Temple's bound for Li₂H₇¹²⁺ as a piece of the square lattice

Nuclei 1–9, of charges 1, 1, 3, 1, 1, 1, 1, 3, 1, are fixed in the xy plane at (0,0), (1,0), (1,1), (2,1), (2,2), (2,3), (3,0), (3,1) and (4,0), in units of 0.5. An electron in ℝ³, at distances r₁, …, r₉ from them, has H = −½Δ − 1/r₁ − 1/r₂ − 3/r₃ − 1/r₄ − 1/r₅ − 1/r₆ − 1/r₇ − 3/r₈ − 1/r₉ in atomic units. We enclose its ground energy E from a trial function's mean ⟨H⟩ and variance σ².

Bounds are rounded outwards (lower ones down, upper ones up), and gaps come from the printed numbers. Each basis's ⟨H⟩ and Eckart's numerator are rounded up, and ρ and Eckart's denominator down.

The point group C₂v makes the sites within {1,9}, {2,7} and {3,8} equivalent. The distances, which the sums use unrounded, are
site | to 1,9 | to 2,7 | to 3,8 | to 4 | to 5 | to 6 | others' charge/distance, summed | ⟨H⟩ in its 1s orbital
1 | 2 | 0.5, 1.5 | 0.707, 1.58 | 1.12 | 1.41 | 1.80 | 11.5 | −8.44
2 | 0.5, 1.5 | 1 | 0.5, 1.12 | 0.707 | 1.12 | 1.58 | 15.3 | −9.56
3 | 0.707, 1.58 | 0.5, 1.12 | 1 | 0.5 | 0.707 | 1.12 | 12.2 | −16.1
4 | 1.12 (×2) | 0.707 (×2) | 0.5 (×2) | – | 0.5 | 1 | 19.6 | −10.5
5 | 1.41 (×2) | 1.12 (×2) | 0.707 (×2) | 0.5 | – | 0.5 | 15.7 | −9.85
6 | 1.80 (×2) | 1.58 (×2) | 1.12 (×2) | 1 | 0.5 | – | 10.7 | −8.43

The ground state has no node, so the group leaves it unchanged, and all trial functions below are invariant too. If ρ is at most the next level of that symmetry, then ⟨(H−E)(H−ρ)⟩ ≥ 0, so E ≥ ⟨H⟩ − σ²/(ρ − ⟨H⟩) once ⟨H⟩ < ρ. Birman–Schwinger with N Sturmian shells on each of the 9 sites and a bounded tail certifies these floors under the first three such levels:
N | lowest | second | third | time
2 | −21.6 | −15.4 | −14.8 | 60 ms
4 | −18.3 | −12.1 | −10.4 | 50 ms
6 | −18.0 | −11.9 | −9.80 | 0.1 s
8 | −17.9 | −11.9 | −9.73 | 0.7 s
11 | −17.84 | −11.82 | −9.703 | 4.3 s
So take ρ = −11.9.

As a first trial function u, add up
e^(−10rᵢ²) for i = 1,9;
−2e^(−1.2rᵢ²) + 2e^(−10rᵢ²) for i = 2,7;
−e^(−1.2rᵢ²) + 10e^(−10rᵢ²) for i = 3,8;
9e^(−1.2r₄²) + 8e^(−10r₄²);
−3e^(−1.2r₅²) + 3e^(−10r₅²);
e^(−1.2r₆²).
With T = −½Δ and V = T − H, normalized u has ⟨T⟩ = 6.35, ⟨V⟩ = 23.33, ‖Tu‖² = 102.2, 2⟨Tu,Vu⟩ = 388.5 and ⟨V²⟩ = 617.5. So ⟨H⟩ is in [−16.99, −16.98] and σ² = ‖Hu‖² − ⟨H⟩² ≈ 102.2 − 388.5 + 617.5 − 288.3, from unrounded integrals, is at most 43.0, which gives E ≥ −16.99 − 43.0/5.08 ≥ −25.5.

Now give each site Gaussians with exponents 0.25×2.5ʲ, j = 0–31 for s, 1–10 for p, 1–6 for d and 2–4 for f, and keep their combinations of that symmetry; the interval integrals take 77 s. Temple uses the Ritz vector, and Lehmann's bound is Temple's maximized over the basis, which grows in j or in angular momentum, whichever gives the smaller σ². The split is the percentage of σ² within 0.04 of a site, from 0.04 to 0.4, and beyond 0.4 (uncertified).
basis | size | ⟨H⟩ | σ² ≤ | split | Temple | Lehmann | its gap/(−E)
s, j≤3 | 24 | −17.41 | 25.4 | 40/53/7 | −22.1 | −20.8 | 19%
s, j≤6 | 42 | −17.79 | 15.0 | 84/15/1 | −20.4 | −19.6 | 10%
s, j≤10 | 66 | −17.800 | 3.52 | 78/20/2 | −18.40 | −18.34 | 3.0%
s, j≤15 | 96 | −17.800 | 1.11 | 31/62/7 | −17.99 | −17.96 | 0.90%
sp, j≤15 | 186 | −17.8171 | 0.343 | 87/11/2 | −17.876 | −17.872 | 0.31%
sp, j≤20 | 216 | −17.8171 | 0.0778 | 41/50/9 | −17.831 | −17.829 | 0.067%
spd, j≤20 | 306 | −17.81774 | 0.0306 | 97/2/1 | −17.8230 | −17.8229 | 0.029%
spd, j≤25 | 336 | −17.817744 | 0.00415 | 76/18/6 | −17.81845 | −17.81839 | 0.0036%
spd, j≤31 | 372 | −17.817744 | 0.00135 | 26/56/18 | −17.81798 | −17.81793 | 0.0010%
spdf, j≤31 | 426 | −17.817748 | 0.000721 | 32/53/15 | −17.81787 | −17.81787 | 0.00068%
In the last row Temple's bound is 0.000721/5.92 ≈ 0.00012 under ⟨H⟩, and beats the Sturmian floor −17.84.

Raising the top exponent from 2.3×10⁷ to 2.2×10⁹ divides σ² by 7.4 and lifts Temple's bound by 0.0046, while the unrounded ⟨H⟩ moves by less than 10⁻⁹. A missing cusp costs variance in proportion to (charge × ψ)² at the site. The best ψ has |ψ| = 0.18 at {1,9}, |ψ| = 0.59 at {2,7}, |ψ| = 2.0 at {3,8}, |ψ| = 1.6 at {4}, |ψ| = 0.71 at {5} and |ψ| = 0.12 at {6}, which, counting every site, predicts shares of <1%, 1%, 95%, 3%, 1% and <1%; within 0.04 of the sites, the row spd, j≤20 has <1%, 1%, 95%, 3%, 1% and <1%.

Leaving out some of the 426 functions moves the two unrounded bounds as follows:
left out | ⟨H⟩ rises by | Lehmann falls by
j>10 | 4.4×10⁻⁵ | 0.41
exponents up to 0.625 | 6.3×10⁻⁶ | 2.6×10⁻⁵
p | 0.00087 | 0.018
d | 0.00031 | 0.0042
f | 4.1×10⁻⁶ | 6.0×10⁻⁵
those on {1,9} | 0.00022 | 0.0039
those on {2,7} | 0.0024 | 0.022
those on {3,8} | 0.17 | 1.9
those on {4} | 0.0072 | 0.18
those on {5} | 0.0014 | 0.014
those on {6} | 4.1×10⁻⁵ | 0.00087

With ρ = −15.4 from N = 2, Temple's last gap would be 0.00030 in place of 0.00012. Ignoring symmetry, ρ couldn't exceed the first excited level, about −15.08 (uncertified), which would widen the gap at least 2.1-fold. Lehmann's method with two levels under ρ = −9.71 gives E ≥ −17.81784. Its floor for the second level of this symmetry, with the second Ritz value, puts that level in [−11.81643, −11.81625], which is [6.00131, 6.00159] above E. By Eckart's inequality, at most (⟨H⟩ − E)/(ρ − E) ≤ 9.2×10⁻⁵/5.91 ≤ 1.6×10⁻⁵ of the last Ritz vector's squared norm lies outside the true state. Altogether −17.81784 ≤ E ≤ −17.817748.